The terms of spin 1 of f⁶ with a reversed quadrupole force: a test of Hund's first rule by pair counting

Six electrons occupy the 14 states of one l = 3 shell, without spin–orbit coupling. They interact with the Slater–Condon parameters F₂ = −20, F₄ = 9 and F₆ = 1 (F₂ = F²/225, F₄ = F⁴/1089, F₆ = F⁶/7361.64, and F⁰ is dropped). Bound E, the lowest of the 56 terms of spin 1, and compare it with the term that Hund's rules pick.

Bounds are rounded outwards (lower ones down, upper ones up), and the certificate's collected terms down. Gaps and percentages come from the printed numbers.

H = Σ V_λ n_λ, where n_λ counts the pairs of orbital angular momentum λ, and the V_λ for λ = 0, 1, … are
¹S: 60 F₂ + 198 F₄ + 1716 F₆ = 2298
³P: 45 F₂ + 33 F₄ − 1287 F₆ = −1890
¹D: 19 F₂ − 99 F₄ + 715 F₆ = −556
³F: −10 F₂ − 33 F₄ − 286 F₆ = −383
¹G: −30 F₂ + 97 F₄ + 78 F₆ = 1551
³H: −25 F₂ − 51 F₄ − 13 F₆ = 28
¹I: 25 F₂ + 9 F₄ + F₆ = −418
Hund's term ⁷F occurs once and contains the determinant with m = 3, 2, 1, 0, −1, −2 up. That has n₁ = 15/7, n₃ = 5 and n₅ = 55/7, so E(⁷F) = −5745. Likewise m = 3, 2, 1, 0 up and m = 3, 2 down is a ³O state with n₁ = 3/7, n₂ = 5/21, n₃ = 7/3, n₄ = 96/77, n₅ = 152/21 and n₆ = 116/33, so E ≤ −1169.

Minimizing ⟨H⟩ over mean n_λ ≥ 0, under conditions that every state obeys, bounds E from below. Of the 15 pairs, spin 1 makes Y = n₁ + n₃ + n₅ = S(S + 1)/2 + 3·6·4/8 = 10 triplets. So E ≥ −21680, at n₁ = 10 and n₂ = 5. The squares of the charge and spin multipoles of rank k ≤ 6 can't be negative: G_k = 6 + 2 Σ R_k n_λ ≥ 0 and G′_k = 18 + 2 (Σ_(λ odd) − 3 Σ_(λ even)) R_k n_λ ≥ 0, with the 6j symbol R_k = 7(−1)^λ{3 3 λ; 3 3 k}. With v particles unpaired (the seniority), the quasi-spin Casimir gives n₀ = (6 − v)(10 − v)/28. The levels divide into 3 with v = 2, 19 with v = 4 and 34 with v = 6, so n₀ ≤ 8/7.

Each step imposes the violated condition that raises the bound most. Bounds come from the unrounded minima.
1. G₆ = 6 + (1716 n₀ − 1287 n₁ + 715 n₂ − 286 n₃ + 78 n₄ − 13 n₅ + n₆)/858 is −29/6 there. Imposing G₆ ≥ 0 gives E ≥ −15437, at n₁ = 41/7, n₂ = 5 and n₃ = 29/7. In its place, G₁ (which was −20) would give −17017, G₃ (which was −2.3) would give −19922 and G′₆ (which was −9.5) would give −21155.
2. G₁ = 6 − (12 n₀ + 11 n₁ + 9 n₂ + 6 n₃ + 2 n₄ − 3 n₅ − 9 n₆)/6 is −16.4 there. Imposing G₁ ≥ 0 gives E ≥ −11991, at n₁ ≈ 5.15, n₂ ≈ 2.16, n₅ ≈ 4.85 and n₆ ≈ 2.84. In its place, G′₆ (which was −4.7) would give −13737.
3. G₃ = 6 − (6 n₀ + 3 n₁ − n₂ − 3 n₃ − n₄ + 3 n₅ − n₆)/3 is −7/3 there. Imposing G₃ ≥ 0 gives E ≥ −11663, at n₁ ≈ 4.75, n₂ ≈ 1.89, n₃ = 7/6, n₅ ≈ 4.08 and n₆ ≈ 3.11.
Now all 13 hold. For a certificate, subtract the conditions with rounded multipliers, collect terms, and give all 15 pairs the lowest coefficient:
H ≥ H − 849.2 G₆ − 281.6 G₁ − 140.8 G₃ − 929.1 (Y − 10)
≥ 1661.40 + 1444.40 n₀ − 888.24 n₁ − 888.20 n₂ − 888.24 n₃ + 1520.73 n₄ − 888.24 n₅ − 888.33 n₆
≥ 1661.40 − 15·888.33 ≥ −11664. The unrounded certificate, which isn't printed, proves the stronger −11663.

The best S = 1 vector in 73 determinants, with n_λ ≈ 0.12, 3.27, 1.74, 3.03, 0.28, 3.70, 2.86, gives E ≤ −8699. Its excess of 2965 over −11664 comes from the certificate's terms (multiplier times value in the unrounded state), led by 849.2·1.75 for G₆ (50%), 2409.06·0.275 for n₄ (22%), 140.8·3.44 for G₃ (16%) and 2332.73·0.122 for n₀ (10%). The linear program (2 ms) leaves a gap of 100% of 2954, that vector's distance to ⁷F. For O cubic in the fermion operators, O†O + OO† ≥ 0 has no three-body part. These T1 and T2 conditions (0.1 s) raise the bound to −9862 (gap 39%).
So −4117 ≤ E − E(⁷F) ≤ −2954, with the lower bound from the run with T1 and T2, whose own certificate isn't printed. The trial state proves that ⁷F isn't the ground term.

Lower and upper bounds on the lowest term of each spin, measured from ⁷F:
S | how many | linear program | + T1, T2 | at most
3 | 1 | −1233 | −1025 | 0
2 | 16 | −4060 | −3080 | −1080
1 | 56 | −5918 | −4117 | −2954
0 | 46 | −6847 | −4379 | −1851
⁷F is the only term with S = 3, so that row is exactly 0.
These bounds leave S = 2, 1 or 0 open for the ground state.